Chiral Rabi model with a Kerr term and a cross-Kerr term: lowest level of a sector

A doublet (σz = ±1, σ₊ = σ₋† = |↑⟩⟨↓|) couples to untruncated oscillators a and b. In units of a's quantum,
H = a†a + 0.75b†b + 0.25σz + 0.05a†²a² + 0.1a†a b†b + 0.6(aσ₊ + a†σ₋) + 0.6(b†σ₊ + bσ₋).
Enclose the lowest energy E among the states that H connects to |0,0,↓⟩ (no quanta in a, none in b).

Bounds are rounded outwards (lower ones down, upper ones up). Gaps, misses and percentage errors come from the printed numbers.

aσ₊ annihilates |0,0,↓⟩, and b†σ₊ and a†σ₋ alternately generate |0,0,↓⟩, |0,1,↑⟩, |1,1,↓⟩, |1,2,↑⟩, |2,2,↓⟩, …. In this chain d(n) = ⟨n|H|n⟩ and β(n) = ⟨n−1|H|n⟩², counting sites from 0.
|j,j,↓⟩: d(2j) = j + 0.75j − 0.25 + 0.05j(j−1) + 0.1j² = 0.15j² + 1.7j − 0.25, β(2j) = 0.36j.
|j,j+1,↑⟩: d(2j+1) = j + 0.75(j+1) + 0.25 + 0.05j(j−1) + 0.1j(j+1) = 0.15j² + 1.8j + 1, β(2j+1) = 0.36(j+1).
Thus d = −0.25, 1, 1.6, 2.95, 3.75, 5.2, 6.2, 7.75, … and β = 0, 0.36, 0.36, 0.72, 0.72, 1.08, 1.08, 1.44, ….

For any weight q > 0, a link can lower the energy by at most qψ(n)² + (β/q)ψ(n−1)², by a completed square. So H ≥ diag R, with R(n) = d(n) − q(n) − β(n+1)/q(n+1) and q(0) = 0. The weights q(2j) = 1.25j and q(2j+1) = 1.25(j+1) give
R(2j) = 0.15j² + 1.7j − 0.25 − 1.25j − 0.288 = 0.15j² + 0.45j − 0.538,
R(2j+1) = 0.15j² + 1.8j + 1 − 1.25(j+1) − 0.288 = 0.15j² + 0.55j − 0.538.
So R = −0.538, −0.538, 0.062, 0.162, 0.962, … and E ≥ R(0) = −0.538.

Now keep sites 0 to 3 exact. For the tail, q(2j) = 1.6j and q(2j+1) = 1.6(j+1) give
R(2j) = 0.15j² + 1.7j − 0.25 − 1.6j − 0.225 = 0.15j² + 0.1j − 0.475,
R(2j+1) = 0.15j² + 1.8j + 1 − 1.6(j+1) − 0.225 = 0.15j² + 0.2j − 0.825.
Beyond site 3, R(n) ≥ R(5) = 0.175 ≥ x = −0.5206, so there the pivots of H − x, eliminated inwards by p(n) = d(n) − x − β(n+1)/p(n+1), are at least q(n). From q(4) = 3.2, rounding down:
p(3): 3.4706 − 0.72/3.2 → 3.2456
p(2): 2.1206 − 0.72/3.2456 → 1.8987
p(1): 1.5206 − 0.36/1.8987 → 1.3309
p(0): 0.2706 − 0.36/1.3309 → 0.0001
All are positive, so E ≥ −0.5206. The state ψ = (100, −45, 14, −3) has Σψ² = 12230 and Σdψ² = −2500 + 2025 + 313.6 + 26.55 = −134.85, and the links subtract 2(4500√0.36 + 630√0.36 + 42√0.72) ≥ 6227.2, so ⟨H⟩ ≤ (−134.85 − 6227.2)/12230 ≤ −0.5202.

The coupling lowers the level by S = d(0) − E ≈ 0.270. Each row is a separate certificate, whose pivots keep more digits than the worked ones.
last site kept | lower (pivots) | upper (chain cut there) | gap/S | time
1 | −0.527 | −0.491 | 0.13 | 3 ms
2 | −0.5206 | −0.5172 | 0.013 | 3 ms
3 | −0.52050 | −0.52025 | 9.3e-4 | 3 ms
4 | −0.520444 | −0.520433 | 4.1e-5 | 3 ms
5 | −0.52044237 | −0.52044200 | 1.4e-6 | 3 ms
6 | −0.5204422696 | −0.5204422602 | 3.5e-8 | 4 ms

The bound −0.538 misses by 6.5% of S, of which 61% is ⟨R⟩ − R(0) and 39% the dropped squares. Uncertified, ⟨a†a⟩ ≈ 0.0177, ⟨b†b⟩ ≈ 0.185 and ⟨σz⟩ ≈ −0.666.

Second-order perturbation theory about site 0 gives −0.25 − 0.36/1.25 ≈ −0.5380, which is too low by 6.5% of S. Fourth order adds (0.36/1.25²)(0.36/1.25 − 0.36/1.85) ≈ 0.0215, and the sum, −0.5165, is too high by 1.5% of S.

With the couplings scaled by λ, new round weights, and the miss and S taken from each row's upper bound:
λ | bound from the least R | E | its miss/S
0.25 | −0.2680000 | [−0.2679172, −0.2679171] | 0.46%
0.5 | −0.32200 | [−0.32073, −0.32072] | 1.8%
1.5 | −0.8980 | [−0.8250, −0.8249] | 13%
2 | −1.320 | [−1.216, −1.215] | 11%
3 | −2.400 | [−2.220, −2.219] | 9.2%